Is there a gap in a chain of 4 species with biased exchange?

Each site of an infinite chain has the states |0⟩, |1⟩, |2⟩, |3⟩, and H = Σhᵢ, where hᵢ acts on 2 consecutive sites as P₁ + P₂ + P₃ + P₄ + P₅, with orthogonal projectors on
P₁: |01⟩ − 3|10⟩
P₂: 2|02⟩ − 3|20⟩
P₃: |03⟩ − 3|30⟩
P₄: |12⟩ − 3|21⟩
P₅: 2|13⟩ − 3|31⟩
Bound Δ, the infimum of the positive spectrum over all finite defects and domain walls between zero-energy states.

All bounds are rounded outwards (lower ones down, upper ones up). The percentage width comes from the printed bounds, as does the factor after “at least”, which is rounded down.

The moves conserve the counts N(1), N(2) and N(3). Up to period 3, the repeating patterns on which no term acts are 0, 1, 2, 3, 23, 223 and 233.

Upper bounds. H maps a finite defect in such patterns only to other shapes and positions of it, and any positive level among these is at least Δ (z is the Bloch phase per step, tried at ±1). A search of hundreds of defects for low levels gave these examples:
- …000 1 000… only hops, in steps of 1. On it 10H = 10 − 3z − 3z⁻¹. At z = 1 this is 2/5.
- …000 2 000… only hops, in steps of 1. On it 13H = 13 − 6z − 6z⁻¹. At z = 1 this is 1/13.

On 3 sites, h₁+h₂ splits the strings on which it acts into connected classes:
001 010 100 (and 5 more with this spectrum): [[1,−3,0], [−3,10,−3], [0,−3,9]]/10, eigenvalues 0, 7/10, 13/10
002 020 200 (and 3 more with this spectrum): [[4,−6,0], [−6,13,−6], [0,−6,9]]/13, eigenvalues 0, 7/13, 19/13
012 021 102 120 201 210: [[26,−39,−39,0,0,0], [−39,157,0,0,−60,0], [−39,0,157,−60,0,0], [0,0,−60,103,0,−39], [0,−60,0,0,103,−39], [0,0,0,−39,−39,234]]/130, characteristic polynomial x(x − 2)(1300x² − 2600x + 967)², eigenvalues 0, 0.494 (×2), 1.51 (×2), 2
013 031 103 130 301 310: [[53,−60,−39,0,0,0], [−60,103,0,0,−39,0], [−39,0,130,−39,0,0], [0,0,−39,157,0,−60], [0,−39,0,0,130,−39], [0,0,0,−60,−39,207]]/130, eigenvalues 0, 7/10 (×2), 13/10 (×2), 2
023 203 230 (and 1 more with this spectrum): [[40,−60,0], [−60,103,−39], [0,−39,117]]/130, characteristic polynomial x(130x² − 260x + 121), eigenvalues 0, 0.737, 1.26
032 302 320 (and 1 more with this spectrum): [[13,−39,0], [−39,157,−60], [0,−60,90]]/130, characteristic polynomial x(65x² − 130x + 47), eigenvalues 0, (65 − 3√130)/65, (65 + 3√130)/65

A short certificate, checked exactly, is M = {h₁,h₂} + ΣᵢΣ_P aᵢ(P) Pᵢ ≥ 0, where h = ΣP:
projector | a₁, a₂ | 1 − Σa
P₁, P₃ | 0.8, 0.15 | 0.05
P₂ | 0.58, 0.37 | 0.05
P₄ | 0.48, 0.47 | 0.05
P₅ | 0.37, 0.58 | 0.05
The anticommutators have total weight 1 at distance 1, as in H², and farther terms commute and have products ≥ 0. So the translates of M add up to at most H² − 0.05H, and Δ ≥ 0.05.

Lower bounds. Let εₘ be the least nonzero level of m consecutive terms with open ends. Terms more than 1 apart commute, so their products are ≥ 0, and ‖h‖ ≤ 1. Squaring the block and adding its translates, as Knabe did, then gives Δ ≥ (mεₘ − 1)/(m − 1), which no length below makes positive. Gosset and Mozgunov's weights j(m + 1 − j) on the terms give (35/32)(ε₅ − 1/7) at m = 5. More flexibly, a semidefinite program makes Σᵢⱼhᵢhⱼ/(m − |i − j|) − γΣhᵢ/m + Y⊗1 − 1⊗Y ≥ 0 on the block, where Y acts on the excited states of m − 1 terms, within each class of strings that they connect. Over all translates Y cancels and only distant products are missing, so H² ≥ γH and Δ ≥ γ.
m | largest matrix | εₘ ≥ | in the class of | Gosset–Mozgunov | unknowns in Y | γ | seconds
2 | 6 | 0.4737 | 032 | none | 5 | 0.0539 | 0.05
3 | 12 | 0.3000 | 0322 | none | 72 | 0.0756 | 0.2
4 | 30 | 0.2218 | 03222 | 0.0259 | 795 | 0.0769230 | 0.9
5 | 90 | 0.1793 | 032222 | 0.0398 | – | not run | 0.2

What mattered at m = 4. Each version of that inequality is limited by a worst block state (uncertified), whose products at distance 0, 1, … add up to about the best γ, in units of its energy. With Y = 0 it has 18, 39, 32, 11% of its energy on successive terms (averaged over degenerate states), whereas Y forces equal shares.
version | % of its energy in the leading parts of h | products by distance | γ
Y = 0 | P₂: 41, P₅: 41, P₃: 9, P₄: 9 | 1.000, −1.038, ≈0, ≈0 | none
no products beyond distance 1 | P₅: 42, P₂: 41, P₄: 16, the rest: 1 | 1.0000, −0.9357 | 0.0643
full | P₂: 50, P₅: 50 | 1.0000, −0.9231, ≈0, ≈0 | 0.0769230

So 0.0769230 ≤ Δ ≤ 1/13, a width of under 0.001% of the upper bound. The level ε₅ exceeds Δ by a factor of at least 2.3.